A band-filling lower bound for the Kondo lattice model on the square lattice of staggered dimers at n = 1

Spin-½ electrons move on an infinite two-dimensional lattice with sites A and B in each cell. Each site i also has a localized spin ½, labelled i′. Each cell's bonds, with the far end's cell offset in brackets, are of three types:
  α (dimers): A–B, with t = 1
  β (between dimers): B–A(1,0), B–A(0,1), with t = 0.8
  γ (between dimers): B–A(1,1), with t = 0.8
Each site has four bonds.

  H = −Σ_bonds t T_ij + Σ_sites J_K S_i·S_i′,

with T_ij = Σ_σ (c†_iσ c_jσ + h.c.), n_i = n_i↑ + n_i↓ and S_i the spin at i. Here J_K = 0.5. There is n = 1 electron per site, and e is the ground-state energy per site. How well does Pauli's principle for composite fermions bound e?

Bounds are rounded outwards (lower ones down, upper ones up). Gaps and percentages come from the printed numbers.

All sites are equivalent, so a ground state averaged over lattice symmetries and spin rotations has ⟨n_iσ⟩ = 1/2. Let F_i = (S_i′·σ)c_i, with σ the Pauli matrices, and y = S_i·S_i′. Summed over spin, c†F = 2y and F†F = (3/4)n_i − 2y. The mean anticommutators are 1 for c and 3/4 − 2⟨y⟩ for F, with no cross term, and ⟨y⟩ ≥ −3/4 makes the latter at most 9/4. For any μ and λ, H − (μ − 3λ/4)N is a quadratic form in (c, F), and each level ε of the hopping matrix gives it the block [[ε − μ, 0.125 + λ/2], [0.125 + λ/2, λ]]. Since 0 ≤ A†A ≤ {A, A†} for any sum A of these operators, the matching block of occupations lies between 0 and diag(1, 9/4). Its least energy f is the sum of the negative eigenvalues of that diagonal matrix times the form's block. They solve E² − τE + D = 0, with τ the product's trace and D its determinant. With both spins,
  e ≥ μ − 0.75λ + 2 avg f(ε),
where avg is the mean over the levels.

At wave vector k the levels solve ε² − 2.92 − 2.88 cos k₁ − 2.88 cos k₂ − 1.6 cos(k₁ + k₂) − 1.28 cos(k₁ − k₂) = 0. Let w sum the products of t over the walks of j steps from A to each site. By j:
    1: 1 on B; 0.8 on B(−1,−1), B(−1,0), B(0,−1). Σw² = 2.92.
    2: 2.92 on A; 1.44 on A(−1,0), A(0,−1), A(0,1), A(1,0); 0.8 on A(−1,−1), A(1,1); 0.64 on A(−1,1), A(1,−1). Σw² = 18.92.
    3: 5.864 on B; 5.44 on B(−1,−1), B(−1,0), B(0,−1); 2.08 on B(0,1), B(1,0); 1.792 on B(−2,−1), B(−1,−2), B(−1,1), B(1,−1); 1.664 on B(−2,0), B(0,−2); 0.8 on B(1,1); 0.64 on B(−2,−2); 0.512 on B(−2,1), B(1,−2). Σw² ≈ 151.78.
    4: 18.92 on A; 12.5568 on 4 sites; 8.8192 on A(−1,−1), A(1,1); 7.8848 on A(−1,1), A(1,−1); 3.0976 on 4 sites; 2.304 on 4 sites; 1.8432 on 4 sites; 0.64 on A(−2,−2), A(2,2); 0.4096 on A(−2,2), A(2,−2). Σw² ≈ 1342.9.
The moment M_j = avg ε^j is (−1)^j w at the start, and M_2j = Σw². So M_2 = 2.92, M_4 = 18.92, M_6 ≈ 151.78 and M_8 ≈ 1342.9, and odd ones vanish. Numbers marked ≈ are rounded from exact fractions, which the later steps use.

A site's |t| add up to 3.4, so x = ε/3.4 lies in [−1, 1], and any polynomial p(x) ≤ f there gives a bound. It suffices that p ≤ 0, p ≤ τ and p² − τp + D ≥ 0, which exact root isolation confirms. The mean of x^j is M_j/3.4^j, shown rounded where it is long.
  μ = 0, λ = 0: τ = ε, D = −9/256, p = −1.652x² + 1.7x − 0.458, and 0 + 2(−0.458 − 1.652 × 73/289) gives e ≥ −1.7506.
  μ = 0, λ = 0: τ = ε, D = −9/256, p = 1.07x⁴ − 2.437x² + 1.7x − 0.344, and 0 + 2(−0.344 − 2.437 × 73/289 + 1.07 × 0.14158) gives e ≥ −1.6162.
  μ = 0, λ = 0: τ = ε, D = −9/256, p = −2.001x⁶ + 3.775x⁴ − 3.32x² + 1.7x − 0.275, and 0 + 2(−0.275 − 3.32 × 73/289 + 3.775 × 0.14158 − 2.001 × 0.098250) gives e ≥ −1.5515.
For the last, with each entry rounded from its exact value:
ε | τ | D | roots | f | p
−3.4 | −3.400 | −0.035 | −3.410, 0.010 | −3.410 | −3.521
−2.55 | −2.550 | −0.035 | −2.564, 0.014 | −2.564 | −2.579
−1.7 | −1.700 | −0.035 | −1.720, 0.020 | −1.720 | −1.750
−0.85 | −0.850 | −0.035 | −0.890, 0.040 | −0.890 | −0.893
0 | 0 | −0.035 | −0.188, 0.188 | −0.188 | −0.275
0.85 | 0.850 | −0.035 | −0.040, 0.890 | −0.040 | −0.043
1.7 | 1.700 | −0.035 | −0.020, 1.720 | −0.020 | −0.050
2.55 | 2.550 | −0.035 | −0.014, 2.564 | −0.014 | −0.029
3.4 | 3.400 | −0.035 | −0.010, 3.410 | −0.010 | −0.121

Upper bounds come from trial states. Uncorrelated sites, filled at random so as to minimize just the on-site terms, have energy −0.375. A Fermi sea among frozen local spins (hardly any net spin) gives e ≤ −1.4169. Separate strips holding 3/4 of the bonds, in matrix-product states of bond dimension 50, give e ≤ −1.2968. A gap is the distance from a lower bound to −1.4169, relative to the energy −0.375 + 1.4169 = 1.0419 gained over the uncorrelated sites.

Higher degrees use longer walks:
highest degree allowed | μ | λ | lower bound | gap | seconds
2 | 0 | 0 | −1.7506 | 32% | 0.2
4 | 0 | 0 | −1.6162 | 19% | 0.2
6 | 0 | 0 | −1.5515 | 13% | 0.2
8 | −0.03 | 0.02 | −1.5167 | 9.6% | 0.3
12 | −0.02 | 0.01 | −1.4976 | 7.7% | 0.4
16 | −0.02 | 0.01 | −1.4901 | 7.0% | 0.5
24 | −0.02 | 0.01 | −1.4861 | 6.6% | 0.8

Bounding the two parts of H separately gives −1.4125 for the free band (at degree 24) and −0.375 for the on-site term, or −1.7875 together, a gap of 36%. The table's last row closes 81% of that. With λ = 0, which leaves out the identity for F†F, degree 24 gives −1.4927 in place of −1.4861.

Anderson's bound instead spreads one cell of H over equivalent terms of an operator h on the sites B00 A01 B01 A11, numbered from 1, and takes its lowest level over all particle numbers. Sites are named by position, so B10 is site B of cell (1,0). The best weights round to
  h = −T_23 − 1.6(T_12 + T_34)/2 − 0.8 T_14 + 0.42(S_1·S_1′ + S_4·S_4′)/2 + 0.58(S_2·S_2′ + S_3·S_3′)/2.
With 0, 1, 2, … electrons the lowest levels are about 0.00, −1.81, −3.43, −3.62, −3.726, −3.62, −3.43, −1.81, 0.00. The proved minimum gives e ≥ −3.7257/2 ≥ −1.8629.
Below, J_K varies, and new upper bounds are from mean-field states.
J_K | separate parts | degree 24 | cluster | upper bound
0.125 | −1.5062 | −1.4182 | −1.8034 | −1.4059
0.25 | −1.6000 | −1.4345 | −1.8151 | −1.4082
0.5 | −1.7875 | −1.4861 | −1.8629 | −1.4169
1 | −2.1625 | −1.6583 | −2.0059 | −1.4476
2 | −2.9125 | −2.1416 | −2.3931 | −1.5449
The cluster never beats the degree-24 bound here.

Result: −1.4861 ≤ e ≤ −1.4169, a gap of 6.6%. The lower bound comes from band filling at degree 24, by a separate certificate that is not shown.